Testing eight moments of two boson modes

The a are boson annihilation operators. Does any state have these means?
  (a) ⟨a₁²⟩ = −0.3, ⟨a₂²⟩ = −0.1, ⟨a₁†a₁⟩ = 0.72, ⟨a₁²a₂²⟩ = −0.1, ⟨a₁†a₁³⟩ = −0.2, ⟨a₁†²a₁²⟩ = 0, ⟨a₂†²a₂²⟩ = 0.1, ⟨a₁†a₁a₂²⟩ = −0.2
  (b) ⟨a₁²⟩ = 0.4, ⟨a₂²⟩ = 0, ⟨a₁†a₁⟩ = 0.9, ⟨a₁²a₂²⟩ = −0.1, ⟨a₁†a₁³⟩ = 0, ⟨a₁†²a₁²⟩ = 0.2, ⟨a₂†²a₂²⟩ = 0.2, ⟨a₁†a₁a₂²⟩ = 0.4
  (c) ⟨a₁²⟩ = 0.3, ⟨a₂²⟩ = −0.1, ⟨a₁†a₁⟩ = 1.45, ⟨a₁²a₂²⟩ = 0.1, ⟨a₁†a₁³⟩ = −0.7, ⟨a₁†²a₁²⟩ = 0.9, ⟨a₂†²a₂²⟩ = 0.2, ⟨a₁†a₁a₂²⟩ = −0.4
  (d) ⟨a₁²⟩ = 0.1, ⟨a₂²⟩ = −0.3, ⟨a₁†a₁⟩ = 0.6, ⟨a₁²a₂²⟩ = −0.4, ⟨a₁†a₁³⟩ = 0.6, ⟨a₁†²a₁²⟩ = 0.8, ⟨a₂†²a₂²⟩ = 0.1, ⟨a₁†a₁a₂²⟩ = −0.3

(a) For A = x₁ + x₂·a₁†² + x₃·a₁†a₁ + x₄·a₂² with real x, every state has ⟨A†A⟩ = xᵀMx ≥ 0. Here Mᵢⱼ is the real part of ⟨Oᵢ†Oⱼ⟩, for the operators O in A. The given means are real, so the adjoint of each operator has the same mean:
  M₁₁ = 1; M₁₂ = ⟨a₁²⟩; M₁₃ = ⟨a₁†a₁⟩; M₁₄ = ⟨a₂²⟩
  M₂₂ = 2 + 4⟨a₁†a₁⟩ + ⟨a₁†²a₁²⟩; M₂₃ = 2⟨a₁²⟩ + ⟨a₁†a₁³⟩; M₂₄ = ⟨a₁²a₂²⟩
  M₃₃ = ⟨a₁†a₁⟩ + ⟨a₁†²a₁²⟩; M₃₄ = ⟨a₁†a₁a₂²⟩
  M₄₄ = ⟨a₂†²a₂²⟩
With the given numbers, M = [[1, −0.3, 0.72, −0.1], [−0.3, 4.88, −0.8, −0.1], [0.72, −0.8, 0.72, −0.2], [−0.1, −0.1, −0.2, 0.1]]. No principal 2 × 2 minor is negative. Completing squares,
  50xᵀMx = 5(−x₁ − x₂ − 2x₃ + x₄)² + (1/4)(13x₁ − 25x₂ + 8x₃)² + (1/44)(11x₁ + 245x₂)² − (14096/11)x₂².

The squared forms are independent, so a negative coefficient makes xᵀMx negative for some x, and no state has these means. For example, A = 2 − 4a₁†a₁ − a₁†² − 4a₂² demands 6 + 12⟨a₁²⟩ + 4⟨a₁†a₁⟩ − 16⟨a₂²⟩ + 8⟨a₁²a₂²⟩ + 32⟨a₁†a₁a₂²⟩ + 8⟨a₁†a₁³⟩ + 17⟨a₁†²a₁²⟩ + 16⟨a₂†²a₂²⟩ ≥ 0, but 6 + 12·(−0.3) + 4·0.72 − 16·(−0.1) + 8·(−0.1) + 32·(−0.2) + 8·(−0.2) + 16·0.1 = −0.32.

(b) With the given numbers, M = [[1, 0.4, 0.9, 0], [0.4, 5.8, 0.8, −0.1], [0.9, 0.8, 1.1, 0.4], [0, −0.1, 0.4, 0.2]]. Completing squares,
  10xᵀMx = (1/2)(−x₂ + 4x₃ + 2x₄)² + (1/3)(9x₁ + 10x₂ + 3x₃)² + (1/870)(−156x₁ + 145x₂)² − (6521/145)x₁².

No state has these means: A = 1 − a₁†a₁ + a₂² demands 1 − ⟨a₁†a₁⟩ + 2⟨a₂²⟩ − 2⟨a₁†a₁a₂²⟩ + ⟨a₁†²a₁²⟩ + ⟨a₂†²a₂²⟩ ≥ 0, but 1 − 0.9 − 2·0.4 + 0.2 + 0.2 = −0.3.

(c) With the given numbers, M = [[1, 0.3, 1.45, −0.1], [0.3, 8.7, −0.1, 0.1], [1.45, −0.1, 2.35, −0.4], [−0.1, 0.1, −0.4, 0.2]]. Completing squares,
  20xᵀMx = (−x₁ + x₂ − 4x₃ + 2x₄)² + (1/19)(19x₁ + 7x₂ + 25x₃)² + (1/61522)(3238x₂ − 137x₃)² − (7123/3238)x₃².

No state has these means: A = 3 − 2a₁†a₁ − 3a₂² demands 9 − 8⟨a₁†a₁⟩ − 18⟨a₂²⟩ + 12⟨a₁†a₁a₂²⟩ + 4⟨a₁†²a₁²⟩ + 9⟨a₂†²a₂²⟩ ≥ 0, but 9 − 8·1.45 − 18·(−0.1) + 12·(−0.4) + 4·0.9 + 9·0.2 = −0.2.

(d) With the given numbers, M = [[1, 0.1, 0.6, −0.3], [0.1, 5.2, 0.8, −0.4], [0.6, 0.8, 1.4, −0.3], [−0.3, −0.4, −0.3, 0.1]]. Completing squares,
  10xᵀMx = (−3x₁ − 4x₂ − 3x₃ + x₄)² + (x₁ − 11x₂ − 3x₃)² − (1/4)(37x₂ + 4x₃)² + (1029/4)x₂².

No state has these means: A = 2 + a₁†a₁ + 8a₂² demands 4 + 5⟨a₁†a₁⟩ + 32⟨a₂²⟩ + 16⟨a₁†a₁a₂²⟩ + ⟨a₁†²a₁²⟩ + 64⟨a₂†²a₂²⟩ ≥ 0, but 4 + 5·0.6 + 32·(−0.3) + 16·(−0.3) + 0.8 + 64·0.1 = −0.2.